Lower bounds from spin-reflection positivity for a 12-site piece of the triangular lattice in the attractive Hubbard model

The sites, with one orbital each, lie on a triangular grid:

 1   2       3   4   5
   6   7   8       9  10
    11  12

The 18 nearest-neighbour bonds are 1–2, 3–4–5, 6–7–8, 9–10, 11–12, 1–6, 2–6, 2–7, 3–8, 4–9, 5–9, 5–10, 6–11, 7–11, 7–12 and 8–12. The Hamiltonian is H = −t Σ hᵢⱼ + Σ εᵢnᵢ + U Σ nᵢ↑nᵢ↓, where hᵢⱼ = Σσ (c†ᵢσ cⱼσ + h.c.) hops along a bond. Here t = 1 and U = −6, so energies are in units of t. The site energy εᵢ is 2 on site 7, and 0 elsewhere.

E(N) is the lowest energy of this finite lattice model with N electrons. We certify E(14) and its even neighbours.

Bounds are rounded outwards (lower ones down, upper ones up), unless marked ≈. Differences and percentages come from the printed numbers, and errors marked < are rounded up.

Every multiplet of 14 electrons has a state with seven of each spin. Its amplitudes form a 792×792 matrix W, indexed by the up and down occupations a and b. H acts as L(W) = TW + WT + D∘W, where T is the one-body operator for seven spinless fermions, ∘ multiplies entries and D(a, b) = −6a·b. So D is minus a Gram matrix.

Replacing a Hermitian W by |W| can't raise that term and changes no other, so some lowest state has W₀ ⪰ 0 (Lieb). If W ≻ 0 and L(W) ⪰ eW, then E(14) tr(W₀W) = tr(W₀L(W)) ≥ e tr(W₀W). This matrix form of Barta's bound needs only 792×792 factorizations for 627,264 amplitudes. The one-electron levels are −3.012, −2.650, −1.701, −0.915, −0.113, 0.564, 0.804, 1, 1.188, 1.717, 1.951 and 3.167. W = 1 has L(W) = 2T − 42, so the lowest seven give e ≈ 2×(−7.023) − 42 = −56.046. The best determinant found gives −46.06395 and a converged Lanczos vector −47.39633. Errors below are measured from the latter, as shares of the correlation energy between the two, 1.33238.

The matrix exp(−βT) is a number-projected BCS state, and multiplying its entries by exp(−gD), a Gutzwiller factor, keeps it positive. With tr W² = 1 and δ = 10⁻⁷ added to the diagonal, the largest e and the Rayleigh quotient bracket E(14) (a dash is below −100):

β | g = 0 | g = 0.05 | g = 0.1 | g = 0.2 | g = 0.3
0.15 | [−51.0, −44.3] | [−52.0, −43.6] | [−52.9, −42.9] | [−54.2, −41.8] | [−55.0, −41.1]
0.3 | [−52.4, −46.0] | [−49.5, −45.7] | [−50.6, −45.0] | [−52.7, −43.5] | [−54.1, −42.4]
0.4 | [−74, −46.1] | [−48.7, −46.3] | [−49.6, −45.9] | [−51.9, −44.4] | [−53.6, −43.0]
0.7 | [–, −44.9] | [−66, −46.50] | [−48.6, −46.91] | [−50.3, −45.8] | [−52.5, −44.3]
1.5 | [–, −42.7] | [−91, −45.2] | [−58, −46.61] | [−51.1, −46.65] | [−51.9, −45.2]
3 | [–, −41.6] | [–, −44.3] | [−69, −45.9] | [−59, −46.55] | [−56.8, −45.3]

The best lower bound here, at β = 0.7 and g = 0.1, errs by 90%, and the best upper bound, at the same point, by 37%. Lanczos vectors grown from W = 1 needn't be positive, so δ is tuned for their lower bounds.

steps | least eigenvalue of W | δ | E(14) ≥ | error | E(14) ≤ | error
4 | −0.02 | 0.1 | −51.07 | 276% | −46.405 | 74%
8 | −0.007 | 0.1 | −51.75 | 327% | −47.158 | 18%
12 | −0.009 | 0.03 | −51.26 | 290% | −47.295 | 7.6%
16 | −0.01 | 0.1 | −52.79 | 405% | −47.345 | 3.9%
24 | −0.002 | 0.03 | −53.00 | 421% | −47.3896 | 0.51%
32 | −9×10⁻⁴ | 0.01 | −51.89 | 337% | −47.39551 | 0.062%
48 | −4×10⁻⁵ | 3×10⁻⁴ | −49.62 | 167% | −47.39633 | <0.0008%

After 156 Lanczos steps, W's eigenvalues begin 0.561, 0.295, 0.257, 0.244 and 0.239, and two of the 792 are below 10⁻⁷. With δ = 10⁻¹⁰ it proves −47.39635 ≤ E(14) ≤ −47.39633, in 15 s. Other sectors go the same way.

N | size of W | free electrons | E(N) ≥ | E(N) ≤ | E(N) − E(N − 2)
8 | 495 | −16.556 | −30.3381 | −30.3380 | –
10 | 792 | −16.782 | −36.4175 | −36.4174 | [−6.0795, −6.0793]
12 | 924 | −15.654 | −42.0032 | −42.0031 | [−5.5858, −5.5856]
14 | 792 | −14.046 | −47.3964 | −47.3963 | [−5.3933, −5.3931]
16 | 495 | −12.046 | −52.5398 | −52.5397 | [−5.1435, −5.1433]
18 | 220 | −9.670 | −57.5769 | −57.5768 | [−5.0372, −5.0370]

So at N = 14 the next pair costs 0.2496 to 0.2500 more than the last, against 0.392 for free electrons.